Random isotopes in a harmonic plane of coupled ladders: the zero-point energy

Atoms of mass 1 on the infinite plane of coupled ladders (a square lattice whose horizontal bonds are, column by column, rungs and links) have one displacement x each. A site has 2 leg bonds, 1 rung bond and 1 link bond. A bond costs ½K(x_i − x_j)², with K = 4 (leg), 8 (rung) and 1 (link). Independently, with probability 1/3, each atom has its mass multiplied by 2.
Bound the quantum ground-state energy per atom, e, with ħ = 1.

Bounds and ranges, including those in percent, are rounded outwards (lower ends down, upper ends up). Gaps and other percentages come from the printed bounds.

Let ξ = 1 or 1/2 be the factor on an atom's inverse mass, so that ξ_k = ⟨ξᵏ⟩ = 5/6, 3/4, 17/24, 11/16. With D the force-constant matrix in mass-weighted coordinates, e = ½ tr √D per atom. This is 1.938888 to 1.938984 if every ξ = 1, and 1.371001 to 1.371069 if every ξ = 1/2. It is jointly concave in the ξ's and, as a trace norm, jointly convex in their square roots. By Jensen's inequality, the uniform crystal with ξ = 5/6 gives e ≤ 1.77005, and that with ξ = 0.8142 ≤ ⟨√ξ⟩² gives e ≥ 1.74951. The latter is also the energy of two pure domains, up to rounding, and in that form e ≥ 2/3 × 1.938888 + 1/3 × 1.371001 ≥ 1.74959.

At most μ₀ = 1 mode per atom can have ω > 0. The moments μ_k = tr Dᵏ per atom are sums over closed walks on the atoms. Staying has the weight 17/m, and stepping along a bond −K/m. Using one atom j times brings a factor ξ_j:
μ₁ = 17ξ₁ = 85/6
μ₂ = 289ξ₂ + 97ξ₁² = 2557/9
μ₃ = 4913ξ₃ + 4947ξ₁ξ₂ = 78863/12
μ₄ = 83521ξ₄ + 112132ξ₁ξ₃ + 60675ξ₂² + 9600ξ₁²ξ₂ + 4160ξ₁⁴ = 106755133/648

Now 2e sums ω over the modes, and μ_k sums ω²ᵏ. By Hölder's inequality, e ≤ ½√(μ₀μ₁) ≤ 1.8820 and e ≥ ½√(μ₁³/μ₂) ≥ 1.5817. Polynomials that are nonnegative for ω ≥ 0 and have no odd power beyond ω, summed over the modes, do better:
(ω − 3)²(ω − 5)²(ω² + 16ω + 79) = ω⁶ − 83ω⁴ + 3811ω² − 15360ω + 17775 ≥ 0, so 30720e ≤ 17775μ₀ + 3811μ₁ − 83μ₂ + μ₃, or e ≤ 1.7824.
ω(ω − 3)²(ω − 5)²(79ω³ + 1264ω² + 7201ω + 15360) = 79ω⁸ − 5597ω⁶ + 145549ω⁴ − 2066175ω² + 3456000ω ≥ 0, so 6912000e ≥ 2066175μ₁ − 145549μ₂ + 5597μ₃ − 79μ₄, or e ≥ 1.6908.

Such polynomials with n double roots need the moments up to μ_2n, and the best roots are Gauss nodes. The moments are exact, from an expansion in the fluctuations of ξ with the listed number of terms.
n | μ_2n/μ_(2n−1) | terms | e ≥ | e ≤ | gap/upper bound | seconds from n − 1 to n
2 | 25.1 | 330 | 1.697 | 1.779 | 4.6% | 0.003
3 | 27.3 | 1812 | 1.726 | 1.761 | 2.0% | 0.006
4 | 28.5 | 9186 | 1.7383 | 1.7555 | 0.98% | 0.02
5 | 29.2 | 44430 | 1.7440 | 1.7537 | 0.55% | 0.1
6 | 29.7 | 210348 | 1.7468 | 1.7528 | 0.34% | 0.7
7 | 30.1 | 978666 | 1.74842 | 1.75228 | 0.22% | 3
The moments haven't caught up with the lower bound from uniform crystals, and 1.74959 ≤ e ≤ 1.75228.

The random mixture lies at most 0.16% above two pure domains. At other probabilities, with n = 6 or the domains for the lower bound:
probability | μ₁ | μ₂ | e ≥ | e ≤ | excess over domains
0.1 | 16.15 | 354.8675 | 1.88209 (domains) | 1.88411 | at most 0.11%
0.25 | 14.875 | 309.08 | 1.79691 (domains) | 1.79976 | at most 0.16%
0.5 | 12.75 | 235.1875 | 1.6549 (domains) | 1.6584 | at most 0.21%
0.75 | 10.625 | 164.33 | 1.51297 (domains) | 1.51592 | at most 0.20%
0.9 | 9.35 | 123.2675 | 1.42778 (domains) | 1.42987 | at most 0.15%